Heat-bath dynamics of a gas of hard rods

Each site of an infinite chain is empty (0) or holds a particle (1). There may be no pair of particles at distance 1. A configuration's weight has a factor 2 for each particle. At rate 1 each site is redrawn given all the others. Bound the generator's gap Δ in equilibrium.

All bounds are rounded outwards (lower ones down, upper ones up). The percentage width comes from the printed bounds, as does the percentage after “at least”, which is rounded down.

Minus the generator is H = Σhᵢ, with projectors hᵢ = 1 − (conditional average over site i). In each context, with a dot for that site, the odds of 0:1 are
1:2 in 0·0
Elsewhere its value is forced.
The moves connect all fillings of 2 or more sites, so only constants are invariant.

Path coupling gives Δ ≥ κ if a one-site difference between two copies always heals faster, by κ, than it spreads. It spreads to a neighbour at the difference of that neighbour's two flip rates. The worst contexts, one for each net rate:
context | healing rate | spreading rates at offsets −1,1 | net
10·01 | 1 | 0, 0 | 1
00·01 | 1 | 2/3, 0 | 1/3
00·00 | 1 | 2/3, 2/3 | −1/3
So it fails.

H² is H plus anticommutators, and only nearby ones can be negative. They obey {hᵢ,hⱼ} ≥ −c(hᵢ + hⱼ), with c the largest canonical correlation below 1 between the two sites, given the rest. The leading cases, one for each nonzero value:
context | joint weights | c²
0··0 | [[1,2], [2,0]] | 4²/(3·2·3·2) = 4/9
So c ≤ 2/3: H² ≥ (1 − 2c)H has coefficient −1/3 and fails.

The transfer matrix on 0, 1 is [[1,2], [1,0]]. From (x + 1)(x − 2) = 0 its top eigenvalue is 2, with left vector (1, 1) and right (2, 1). So P(00) = 1/3, P(01) = 1/3, P(10) = 1/3.

Upper bounds. A test function Σₓe^(ikx)uₓ gives Δ ≤ f/S, its Dirichlet form over its variance, per site. Below, [w] is 1 where the string w occurs and 0 elsewhere. For u = [0] at k = π, f sums probability × rate × |change|² over one direction of each move that contributes: (1→0) 1/3 × 1/3 × 1. S is the Fourier sum of the covariances at all distances. The best few distinct bounds from each length of string, with k the best multiple of π/2 or π/3 for each u:
u | mean | covariance at distance 0, 1, … | k | S | f | Δ ≤
[0] | 2/3 | 2/9, −1/9, 1/18 | π | 2/3 | 1/9 | 1/6
[00] | 1/3 | 2/9, 1/18, −1/36 | 2π/3 | 2/9 | 1/9 | 1/2
[01] | 1/3 | 2/9, −1/9, 1/18 | π | 2/3 | 1/9 | 1/6
[010] | 1/3 | 2/9, −1/9, 1/18 | π | 2/3 | 1/9 | 1/6
[101] | 1/6 | 5/36, −1/36, 1/18 | π | 5/12 | 1/6 | 2/5
[0101] | 1/6 | 5/36, −1/36, 1/18, −1/36 | π | 5/12 | 1/6 | 2/5
Optimizing u on 2, 3, 4, 7, 9 sites (1, 2, 3, 13, 34 parameters, 0.06 s) gives Δ ≤ 1/6, 0.146150, 0.146150, 0.146150, 0.146150 at k = π.

Lower bounds. Let εₘ be the least nonzero level of m consecutive terms with the worst fixed boundary. Terms more than 1 apart commute, so their products are ≥ 0, and ‖h‖ ≤ 1. Squaring the block and adding its translates, as Knabe did, then gives Δ ≥ (mεₘ − 1)/(m − 1). Gosset and Mozgunov's weights j(m + 1 − j) on the terms give (275/288)(ε₉ − 3/55) at m = 9. A semidefinite program also finds a γ for which H² − γH splits into positive m-term pieces and positive distant products, so Δ ≥ γ.
m | largest matrix | εₘ ≥ | that boundary | Knabe | Gosset–Mozgunov | unknowns in the program | γ | seconds
2 | 3 | 1/3 | 0…0 | none | none | 1 | fails (≈ −0.33) | <0.01
3 | 5 | 0.2594 | 0…0 | none | none | 5 | 0.0817 | 0.03
4 | 8 | 0.2255 | 0…0 | none | 0.0303 | 17 | 0.146149 | 0.03
5 | 13 | 0.2040 | 0…0 | 0.005 | 0.0668 | – | not run | <0.01
6 | 21 | 0.1906 | 0…0 | 0.0287 | 0.0865 | – | not run | <0.01
7 | 34 | 0.1812 | 0…0 | 0.0447 | 0.0978 | – | not run | <0.01
8 | 55 | 0.1745 | 0…0 | 0.0565 | 0.105 | – | not run | <0.01
9 | 89 | 0.1696 | 0…0 | 0.0658 | 0.109 | – | not run | 0.01

So 0.146149 ≤ Δ ≤ 0.146150, a width of under 0.001% of the upper bound. The level ε₉ exceeds Δ by at least 16%.